Bounds on the magnetization of the Hubbard model on a chain with triangles and five sites per cell at n = 1

Spin-½ electrons move on an infinite one-dimensional lattice with sites A, B, C, D and E in each cell. Each cell's bonds, with the far end's cell offset in brackets, are of three types:
  α: A–C, A–E, C–A(1), E–A(1)
  β: B–C, B–E, C–D, D–E
  γ: C–E
Coordination numbers are 4 for A, 2 for B and D, and 5 for C and E.

  H = −Σ_bonds t T_ij + Σ_sites U d_i,

with T_ij = Σ_σ (c†_iσ c_jσ + h.c.), n_i = n_i↑ + n_i↓ and d_i = n_i↑ n_i↓. Here t = 1 and U = 4. There is n = 1 electron per site. Let m be twice the total Sᶻ per site, and e(m) the lowest energy per site at that m. How large can m be in a ground state, with and without a field term −b m?

Bounds are rounded outwards (lower ones down, upper ones up), and the lines' intercepts down. Percentages come from the printed numbers, and the percentage of saturation is rounded up.

Lower bounds come from Anderson's argument. In a symmetry-averaged state equivalent terms have equal means, so one cell of H − μ Σ n_i − 2bSᶻ has the same mean as any cluster operator h with the same total coefficient for each type of term. That mean is at least the lowest level of h over all particle numbers. The equivalent sites are B ~ D and C ~ E. The coefficients are optimized on the sites A0 B0 C0 E0, and then on A0 B0 C0 D0 E0 A1 C1 E1, there with T_ij and S_i·S_j allowed on further pairs (S_i the spin at i), in 13 s a point. Sites are named by position, so B1 is site B of cell 1. Upper bounds are from matrix-product states of bond dimension up to 56. The gap between the two is given relative to the energy 0.659 that the lowest trial state gains over uncorrelated sites, filled at random so as to minimize just the on-site terms. These have energy 0.

At m = 1/5, with sites numbered from 1 as listed, the coefficients on four sites, at μ = 2.57 and b = 0.14, round to
  h = −4(T_13 + T_14)/2 − 4(T_23 + T_24)/2 − T_34 + 4 d_1 + 8 d_2 + 8(d_3 + d_4)/2 − 2.57 n_1 − 5.14 n_2 − 5.14(n_3 + n_4)/2 − 0.28 Sᶻ_1 − 0.56 Sᶻ_2 − 0.56(Sᶻ_3 + Sᶻ_4)/2.
With 0, 1, 2, … electrons the lowest levels are about 0.00, −8.13, −14.70, −17.56, −18.179, −17.51, −15.62, −11.37, −5.70. The proved minimum gives e ≥ [−18.1794 + 2.57 × 5 + 0.14]/5 ≥ −1.038.

At m = 13/15, the coefficients on four sites, at μ = 2.21 and b = 2.25, round to
  h = −4(T_13 + T_14)/2 − 4(T_23 + T_24)/2 − T_34 + 4 d_1 + 8 d_2 + 8(d_3 + d_4)/2 − 2.21 n_1 − 4.42 n_2 − 4.42(n_3 + n_4)/2 − 4.5 Sᶻ_1 − 9 Sᶻ_2 − 9(Sᶻ_3 + Sᶻ_4)/2.
The levels are about 0.00, −10.85, −17.25, −20.71, −22.302, −22.257, −17.22, −11.73, −2.10. The proved minimum gives e ≥ [−22.3022 + 2.21 × 5 + 2.25 × 13/3]/5 ≥ −0.301.

The table's other lower bounds, including all those on 8 sites, come from separate certificates that are not shown. Unless stated otherwise, what follows uses the better lower bound in each row. Full polarization is m = 1. Each certificate holds at every m, as a line of slope b below e(m).
m | lower bound, 4 sites | lower bound, 8 sites | upper bound | gap | the better bound's line
0 | −1.060 | −0.694 | −0.658 | 5.5% | −0.694
1/5 | −1.038 | −0.693 | −0.659 | 5.2% | −0.705 + 0.058m
2/5 | −1.010 | −0.670 | −0.632 | 5.8% | −0.724 + 0.133m
3/5 | −0.901 | −0.631 | −0.597 | 5.2% | −0.947 + 0.526m
4/5 | −0.451 | −0.392 | −0.346 | 7.0% | −1.957 + 1.956m
13/15 | −0.301 | −0.261 | −0.237 | 3.6% | −1.957 + 1.956m
The fully polarized state is a single product state, with e(1) = 0 exactly.

Without a field, no line may lie above a trial energy at the ground state's m. Here the state with m = 1/5 reaches −0.659, so m ≤ (−0.659 + 0.724)/0.133 ≤ 0.49. That is 49% of saturation at most. By convexity and spin reversal e(0) is the minimum, so full polarization costs at least 0.000 + 0.659 = 0.659 and at most 0.000 + 0.694 = 0.694 per site. To beat the state with m = 13/15, saturation needs b ≥ (0.000 + 0.237)/(2/15) ≥ 1.777.

In a field, m minimizes e − bm. A line a + sm and a trial value Φ of e − bm then require a + (s − b)m ≤ Φ.
  At b = 0.4 the state with m = 3/5 reaches −0.837, so m ≥ (−0.837 + 0.724)/(0.133 − 0.4) ≥ 0.42 and m ≤ (−0.837 + 1.957)/(1.956 − 0.4) ≤ 0.72.
  At b = 0.8 the state with m = 3/5 reaches −1.077, so m ≥ (−1.077 + 0.724)/(0.133 − 0.8) ≥ 0.52 and m ≤ (−1.077 + 1.957)/(1.956 − 0.8) ≤ 0.77.
  At b = 1.2 the state with m = 3/5 reaches −1.317, so m ≥ (−1.317 + 0.724)/(0.133 − 1.2) ≥ 0.55 and m ≤ (−1.317 + 1.957)/(1.956 − 1.2) ≤ 0.85.
  At b = 1.6 the state with m = 4/5 reaches −1.626, so m ≥ (−1.626 + 0.947)/(0.526 − 1.6) ≥ 0.63 and m ≤ (−1.626 + 1.957)/(1.956 − 1.6) ≤ 0.93.

Convexity also brackets the field that holds a given m between chords (lower limits under 0.01 are left out):
  m = 1/5: b ≤ (−0.597 + 0.693)/0.4 ≤ 0.24
  m = 2/5: b ≤ (−0.597 + 0.670)/0.2 ≤ 0.37
  m = 3/5: b ≥ (−0.631 + 0.659)/0.4 ≥ 0.07 and b ≤ (−0.346 + 0.631)/0.2 ≤ 1.43
  m = 4/5: b ≥ (−0.392 + 0.597)/0.2 ≥ 1.02 and b ≤ (0.000 + 0.392)/0.2 ≤ 1.96
  m = 13/15: b ≥ (−0.261 + 0.346)/(1/15) ≥ 1.27 and b ≤ (0.000 + 0.261)/(2/15) ≤ 1.96